Six spin-polarized fermions on Haldane's sphere at 2l = 9 with Gaussian repulsion

N = 6 spin-polarized fermions share the 10 orbitals of one Landau level on a sphere, a finite shell with l = 9/2. That is the value 2l = 2 N − 3 of the Moore–Read ν = 1/2 state. With n_m the number of pairs of angular momentum 2l − m (m odd), and Haldane's pseudopotentials V_m as coefficients,
H = 0.532 n₁ + 0.309 n₃ + 0.201 n₅ + 0.15 n₇ + 0.132 n₉.
These are the rounded values for exp(−r²/8) in the n = 0 Landau level, with r the chord in magnetic lengths ℓ and radius √(9/2). There is no neutralizing background. Bound the ground-state energy E.

Bounds are rounded outwards (lower ones down, upper ones up), and the certificate's constant down. Gaps come from the printed numbers.

The 5 numbers n_m ≥ 0 sum to 15. Spread evenly over the pair states they give 5.2507, the mean energy of all 210 states. The occupations 1100011110 of the L_z orbitals give E ≤ 4.9527. An unrestricted determinant (70 ms) gives E ≤ 4.9003. The best vector in 18 occupation states (10 ms) gives E ≤ 4.7523. Gaps to the best upper bound are given as shares of the 0.4984 gained below that mean.

Minimizing ⟨H⟩ over mean n_m, under conditions that every state obeys, bounds E from below. The rank-k density multipole has the square G_k = 6 + 2 Σ R_k(m) n_m ≥ 0, where the 6j symbol in R_k(m) = 10(−1)^m{9/2 9/2 9−m; 9/2 9/2 k} makes it a polynomial in x = (9 − m)(10 − m)/49.5 − 1: R₁ = x, R₂ = (99 x² + 2 x − 33)/64. The four holes form h_m = n_m − (1/5) w_m ≥ 0 pairs in a channel of w_m states, so n₁ ≥ 17/5, n₃ ≥ 13/5, n₅ ≥ 9/5 and so on.
With G₁ alone, the minimum 4.4582 has n₃ = 147/11 and n₅ = 18/11, where R₁ ≈ −0.152, −0.596 and G₁ = 0. Dually, with rounded multipliers, every V_m ≥ 0.3458 + 0.2430 R₁, and Σ R_k n_m ≥ −3, so E ≥ 15·0.3458 − 3·0.2430 ≥ 4.4580.
With G₁ and G₂ alone, the minimum 4.6957 has n₁ = 2.2, n₃ = 363/35 and n₉ = 17/7, where R₂ ≈ −0.182, −0.485, 1.000 and G₁ = G₂ = 0. Dually, again with rounded multipliers, every V_m ≥ 0.3937 + 0.3325 R₁ + 0.0708 R₂, so E ≥ 15·0.3937 − 3·0.4033 ≥ 4.6956.
With G₁, …, G₅ alone, the minimum 4.6983 has n₁ = 104/45, n₃ = 451/45, n₇ = 10/9 and n₉ = 14/9, where R₅ ≈ −0.238, −0.121, 0.288, −1.000 and G₁ = G₂ = G₅ = 0.
With G₁, …, G₆ alone, the minimum 4.7002 has n₁ ≈ 2.40, n₃ ≈ 9.64, n₅ ≈ 0.553, n₇ = 15/17 and n₉ ≈ 1.53, where R₆ ≈ −0.087, −0.425, 0.382, −0.485, 1.000 and G₁ = G₂ = G₅ = G₆ = 0.
Each row gives the bound, and the multipole that its minimum violates most, both from unrounded n_m.
conditions | E ≥ | gap | worst multipole | time
G_k, k ≤ 1 | 4.4582 | 59% | G₂ = −6.9 | <1 ms
G_k, k ≤ 2 | 4.6957 | 11% | G₇ = −4.9 | <1 ms
G_k, k ≤ 3 | 4.6957 | 11% | G₇ = −4.9 | <1 ms
G_k, k ≤ 4 | 4.6957 | 11% | G₇ = −4.9 | <1 ms
G_k, k ≤ 5 | 4.6983 | 11% | G₇ = −1.9 | <1 ms
G_k, k ≤ 6 | 4.7002 | 10% | G₇ = −2.1 | <1 ms
G_k, k ≤ 8 | 4.7074 | 9.0% | all ≥ 0 | <1 ms
all G_k, holes | 4.7393 | 2.6% | all ≥ 0 | 1 ms
Onsager's choice, subtracting the potential's own multipole expansion, gives 4.6712 (gap 16%).

A rounded certificate for the full linear program subtracts
0.1215 G₁ + 0.0757 h₁ + 0.0177 h₇ + 0.0292 h₉
from H, leaving the constant −0.448080 and pair energies ≥ 0.345800. So E ≥ 15·0.345800 − 0.448080 ≥ 4.7389. The best trial state's excess of 0.0134 over that sits, by unrounded values, in h₇ (52%), h₉ (28%) and h₁ (17%), with the other 3% in smaller terms. The unrounded certificate, which isn't printed, proves the stronger 4.7393.

For cubic O, O†O + OO† has no three-body part, so it constrains the n_m too. Its positivity for O = a†a†a† (T1: 9 blocks up to 2×2, 20 ms) gives 4.7455 (gap 1.4%). Adding O = a†a†a (T2: 13 blocks up to 5×5, 40 ms) gives 4.7511 (gap 0.24%). In all, 4.7511 ≤ E ≤ 4.7523, with the lower bound from the run with T2, whose own certificate isn't printed.

The mean n_m at each optimum, and the structure factor from all the unrounded n_m (uncertified):
m | x | spread evenly | linear program | + T1, T2 | best trial
1 | 0.45 | 5.67 | 3.40 | 3.41 | 3.43
3 | −0.15 | 4.33 | 6.15 | 6.52 | 6.44
5 | −0.60 | 3.00 | 4.25 | 3.33 | 3.41
7 | −0.88 | 1.67 | 1.00 | 1.41 | 1.39
9 | −1.00 | 0.33 | 0.20 | 0.34 | 0.33
G_k/6 for k = 1, …, 9, linear program: 0, 0.11, 1.22, 0.78, 0.54, 0.48, 0.12, 0.21, 0.55.
+ T1, T2: 0.00, 0.18, 1.02, 1.01, 0.51, 0.29, 0.18, 0.35, 0.47.
Best trial: 0.00, 0.18, 1.03, 0.98, 0.51, 0.31, 0.18, 0.34, 0.47.

Adding ⟨H⟩ ≤ 4.7524 (just above the upper bound) and extremizing each quantity proves that every ground state has 3.40 ≤ ⟨n₁⟩ ≤ 3.47, 6.28 ≤ ⟨n₃⟩ ≤ 6.60, 5.94 ≤ ⟨G₃⟩ ≤ 6.41 and G₁ ≤ 0.0089. As L(L + 1) = 24.75 G₁, its angular momentum is L = 0, out of a possible 12.